Deep tunnelling of CF₃ in (trifluoromethyl)arsine

The CF₃ group of (trifluoromethyl)arsine (SMILES FC(F)(F)[AsH2]) turns about its C–As bond. In cm⁻¹, on 2π-periodic functions,

H = −3.82 d²/dφ² + V, V = 629(1 − cos 3φ)/2 − 5(1 − cos 6φ)/2.

V was fitted to MP2/def2-TZVPP energies along a relaxed scan, and F = 3.82 comes from the reduced moment of inertia; the rounded numbers define H.

The ground state, of energy E₀, has period 2π/3. The lowest level whose state gains a phase exp(2πi/3) over that angle lies higher by δ. Bound δ without subtracting two energies. All claims are about this model, not about experiment.

Bounds on E₀, δ and the integrals M and R are rounded outwards (lower ones down, upper ones up), but the tabulated q± and ψ± to the nearest. Ratios, percentages and bounds on δ come from the printed numbers.

Put θ = 3φ, let ψ be the ground state, and write M = ∫ψ² dθ and R = ∫ψ⁻² dθ over one period. Write the other state as fψ, with f(θ + 2π) = exp(2πi/3)f(θ). Then δ = min 34.38∫ψ²|f′|²/∫ψ²|f|². Over any period f changes by √3|f|, so by Cauchy–Schwarz 3|f|² ≤ R∫ψ²|f′|², and δ ≥ 103.14/(MR). Since 4·5 < 629, V rises all the way from θ = 0 to π, and ψ falls. Now try f = 1 + (exp(2πi/3) − 1)t, with t(θ) = R⁻¹∫₀^θ ψ⁻². It has |f|² = 1 − 3t(1 − t), and ψ²t ≤ θ/R up to π, so ∫ψ²|f|² ≥ M − 3π²/R and δ ≤ 103.14/(MR − 3π²).

A rough E₀ is enough. With c = cos θ, exp(2c) has local energy 171.98 − 245.74c + 142.52c² ≥ 66, which is Barta's lower bound. The state cos^8(θ/2) has ⟨c⟩ = 8/9 and energy 34.38·8²/60 + 629/18 − 5·17/(9·10) ≈ 36.67 + 34.94 − 0.94. So 66 ≤ E₀ ≤ 70.7.

Start at the barrier top with ψ = 1, ψ′ = 0, and follow ψ″ = qψ, q = (V − E₀)/34.38, into the well. By Sturm's comparison a larger q makes ψ larger. On 6 steps of 30°, use q₊ = (max V − 66)/34.38 or q₋ = (min V − 70.7)/34.38, with values of ψ± at each step's end:

θ | V | q₋ | q₊ | ψ₋ | ψ₊
180° to 150° | 629.0 to 585.6 | 14.98 | 16.38 | 3.86 | 4.22
150° to 120° | 585.6 to 468.0 | 11.56 | 15.11 | 24.0 | 32.5
120° to 90° | 468.0 to 309.5 | 6.946 | 11.69 | 108 | 208
90° to 60° | 309.5 to 153.5 | 2.408 | 7.083 | 316 | 950
60° to 30° | 153.5 to 40.9 | −0.8672 | 2.545 | 553 | 2810
30° to 0° | 40.9 to 0.0 | −2.056 | −0.7305 | held | 5030

The first entries are cosh(3.870π/6) and cosh(4.047π/6). ψ₋ is held constant from the step on which it would turn down, since the true ψ keeps rising. Integrating exactly, M ≤ 2∫ψ₊² ≤ 2.11×10⁷ and R ≤ 2∫ψ₋⁻² ≤ 0.519, which already proves δ ≥ 9.41×10⁻⁶ cm⁻¹. The table refines the steps, and its starred rows use 70.327 ≤ E₀ ≤ 70.328, from 11 plane waves and a Schur complement.

steps | M | R | δ | upper/lower | time
6 | [580000, 2.11×10⁷] | [0.494, 0.519] | [9.41×10⁻⁶, 0.000361] | 38 | 1 ms
20 | [2240000, 7140000] | [0.4954, 0.5009] | [2.88×10⁻⁵, 9.30×10⁻⁵] | 3.2 | 3 ms
100 | [3410000, 4800000] | [0.4962, 0.4990] | [4.30×10⁻⁵, 6.10×10⁻⁵] | 1.42 | 8 ms
500 | [3700000, 4430000] | [0.4964, 0.4987] | [4.66×10⁻⁵, 5.62×10⁻⁵] | 1.21 | 40 ms
2500 | [3760000, 4360000] | [0.4964, 0.4987] | [4.74×10⁻⁵, 5.53×10⁻⁵] | 1.17 | 200 ms
2500* | [3805000, 3837000] | [0.498419, 0.498444] | [5.392×10⁻⁵, 5.439×10⁻⁵] | 1.0087 | 200 ms
20000* | [3818700, 3822800] | [0.4984299, 0.4984334] | [5.4130×10⁻⁵, 5.4190×10⁻⁵] | 1.0011 | 1.5 s

At 2500 steps the rough E₀ accounts for 94% of ln(upper/lower). In the end E₀ is known to 0.001 cm⁻¹ and δ to 6.0×10⁻⁸, or 0.11% of itself; subtraction would need both levels to 10 digits (uncertified, it gives 5.4160×10⁻⁵). Half a tunnelling period of the CF₃ group in (trifluoromethyl)arsine is about 3.1×10⁻⁷ s. Mathieu's deep-well formula 206.28·√(2/π)·s^(3/4)·exp(−4√s), with s = 629/34.38 ≈ 18.2955 and the term −5(1 − cos 6φ)/2 ignored, gives 5.40×10⁻⁵, or 0.998 times the lower bound.

Gaps and ratios use the printed bounds unless stated. Intermediate decimals and uncertified values are each rounded from full precision. The final bounds are the row with 20000 steps, and the worked staircase is the first row.